⁶⁰Ni in Elliott's model with Majorana exchange, spin–orbit coupling and pairing: Casimir bounds

⁶⁰Ni is modelled as eight protons and twelve neutrons in the pf shell, a finite basis of ten oscillator orbitals, outside ⁴⁰Ca. In MeV,
H = −0.01 Q·Q − 0.5 M − Σl·s − 0.4 P,
where Q = Σ √(16π/5) r²Y₂ is Elliott's quadrupole operator within the shell (oscillator length 1), M sums the exchange of positions over all pairs, Σl·s is the spin–orbit coupling, and P is isovector pairing, which has the eigenvalue 10 on one fully coherent L = S = 0 pair. Bound the ground-state energy E.

Bounds are rounded outwards (lower ones down, upper ones up). Gaps come from the printed numbers.

E is at least the sum of the terms' separate minima, which group theory bounds. Q·Q = 4C − 3L(L + 1) ≤ 4C, with the SU(3) Casimir C = λ² + μ² + λμ + 3λ + 3μ. The orbital symmetry is a Young diagram of 20 boxes, with at most four columns (for the four spin–isospin states), the first two holding at least 12. Its greatest C comes from giving its rows to orbitals (n_z, n_x, n_y) in an extreme order, with λ = Σ(n_z − n_x) and μ = Σ(n_x − n_y). For [4 4 4 4 2 2],
4·(3,0,0) + 4·(2,1,0) + 4·(2,0,1) + 4·(1,2,0) + 2·(1,1,1) + 2·(0,3,0) = (34, 20, 6), so (λ, μ) = (14, 14) and C = 672.
Another order gives 4·(3,0,0) + 4·(2,1,0) + 4·(2,0,1) + 4·(1,2,0) + 2·(1,1,1) + 2·(1,0,2) = (36, 14, 10), so (λ, μ) = (22, 4) and C = 666.
Another order gives 4·(3,0,0) + 4·(2,1,0) + 4·(1,2,0) + 4·(0,3,0) + 2·(2,0,1) + 2·(1,1,1) = (30, 26, 4), so (λ, μ) = (4, 22) and C = 666.
M is fixed by the diagram, as pairs in a row minus pairs in a column: 26 − 42 = −16.
The best eight of the 53 diagrams are:
diagram | quanta | (λ, μ) | C | M | −0.04 C − 0.5 M
[4 4 4 4 2 2] | (34, 20, 6) | (14, 14) | 672 | −16 | −18.88
[4 4 4 4 2 1 1] | 4·(3,0,0) + 4·(2,1,0) + 4·(1,2,0) + 4·(0,3,0) + 2·(2,0,1) + (1,1,1) + (0,2,1) = (29, 27, 4) | (2, 23) | 654 | −18 | −17.16
[4 4 4 3 3 2] | 4·(3,0,0) + 4·(2,1,0) + 4·(2,0,1) + 3·(1,2,0) + 3·(1,1,1) + 2·(1,0,2) = (36, 13, 11) | (23, 2) | 654 | −18 | −17.16
[4 4 4 3 3 1 1] | 4·(3,0,0) + 4·(2,1,0) + 4·(2,0,1) + 3·(1,2,0) + 3·(1,1,1) + (1,0,2) + (0,3,0) = (35, 16, 9) | (19, 7) | 621 | −20 | −14.84
[4 4 4 3 2 2 1] | 4·(3,0,0) + 4·(2,1,0) + 4·(2,0,1) + 3·(1,2,0) + 2·(1,1,1) + 2·(1,0,2) + (0,3,0) = (35, 15, 10) | (20, 5) | 600 | −22 | −13
[4 4 4 4 1 1 1 1] | 4·(3,0,0) + 4·(2,1,0) + 4·(2,0,1) + 4·(1,2,0) + (1,1,1) + (1,0,2) + (0,3,0) + (0,2,1) = (34, 18, 8) | (16, 10) | 594 | −22 | −12.76
[4 4 3 3 3 3] | 4·(3,0,0) + 4·(2,1,0) + 3·(2,0,1) + 3·(1,2,0) + 3·(1,1,1) + 3·(0,3,0) = (32, 22, 6) | (10, 16) | 594 | −22 | −12.76
[4 4 4 3 2 1 1 1] | 4·(3,0,0) + 4·(2,1,0) + 4·(2,0,1) + 3·(1,2,0) + 2·(1,1,1) + (1,0,2) + (0,3,0) + (0,2,1) = (34, 17, 9) | (17, 8) | 564 | −25 | −10.06

Next, l·s is 3/2 in f7/2, 1/2 in p3/2, −1 in p1/2 and −2 in f5/2. Filling in that order with protons and with neutrons, Σl·s ≤ [8·(3/2)] + [8·(3/2) + 4·(1/2)] = 26. The SO(5) quasi-spin Casimir gives P = (20 − v)(26 − v)/8 + [t(t + 1) − T(T + 1)]/2, when v nucleons of isospin t are unpaired. For T ≥ 2, its greatest values are 62 at (v, t, T) = (0, 0, 2), 55 at (0, 0, 4), 52 at (2, 1, 2), 49 at (2, 1, 3) and 48 at (2, 0, 3). Together, E ≥ −18.88 − 1·26 − 0.4·62 = −69.68 MeV.

The density-matrix conditions DQG (⟨O†O⟩ ≥ 0 for O quadratic in the nucleon operators) and T1, T2 (⟨O†O + OO†⟩ ≥ 0 for cubic O), averaged over isospin with ⟨T²⟩ ≥ 6, treat the terms together. The caps Q·Q ≤ 2688, M ≤ −16, Σl·s ≤ 26 and P ≤ 62 can be added to them. Gaps to the best upper bound are shares of the quadrupole energy's cap, 26.88 MeV, and the relaxations' means are uncertified.
method | bound | gap | ⟨Q·Q⟩ | ⟨M⟩ | ⟨Σl·s⟩ | ⟨P⟩ | time
separate minima | ≥ −69.68 | 159% | – | – | – | – | –
DQG | ≥ −67.24 | 150% | 4893.02 | −13.00 | 0.00 | 62.00 | 0.2 s
DQG, caps | ≥ −52.65 | 95% | 2688.00 | −16.00 | 12.34 | 53.56 | 0.2 s
DQG, T1, T2 | ≥ −42.83 | 59% | 2352.35 | −16.71 | 9.77 | 44.71 | 34 s
DQG, T1, T2, caps | ≥ −42.83 | 59% | 2352.35 | −16.71 | 9.77 | 44.71 | 31 s
Hartree–Fock | ≤ −27.04 | – | 2202.33 | −19.24 | 9.04 | 14.00 | 0.2 s

The DQG optimum exceeds Q·Q's cap by 2205.02 and M's cap by 3. Adding one cap alone raises its bound to −52.66 for Q·Q and −65.10 for M, and the others change nothing to these digits. With T1 and T2, the caps add nothing to these digits. In the best trial state, the terms fall short of their caps by 0.01·(2688 − 2202.33) ≈ 4.86 MeV (Q·Q), 0.5·(−16 − (−19.24)) ≈ 1.62 MeV (M), 1·(26 − 9.04) ≈ 16.96 MeV (Σl·s) and 0.4·(62 − 14.00) ≈ 19.20 MeV (P). In all, −42.83 ≤ E ≤ −27.04 MeV, with the lower bound from the row for DQG, T1 and T2, whose own certificate isn't printed.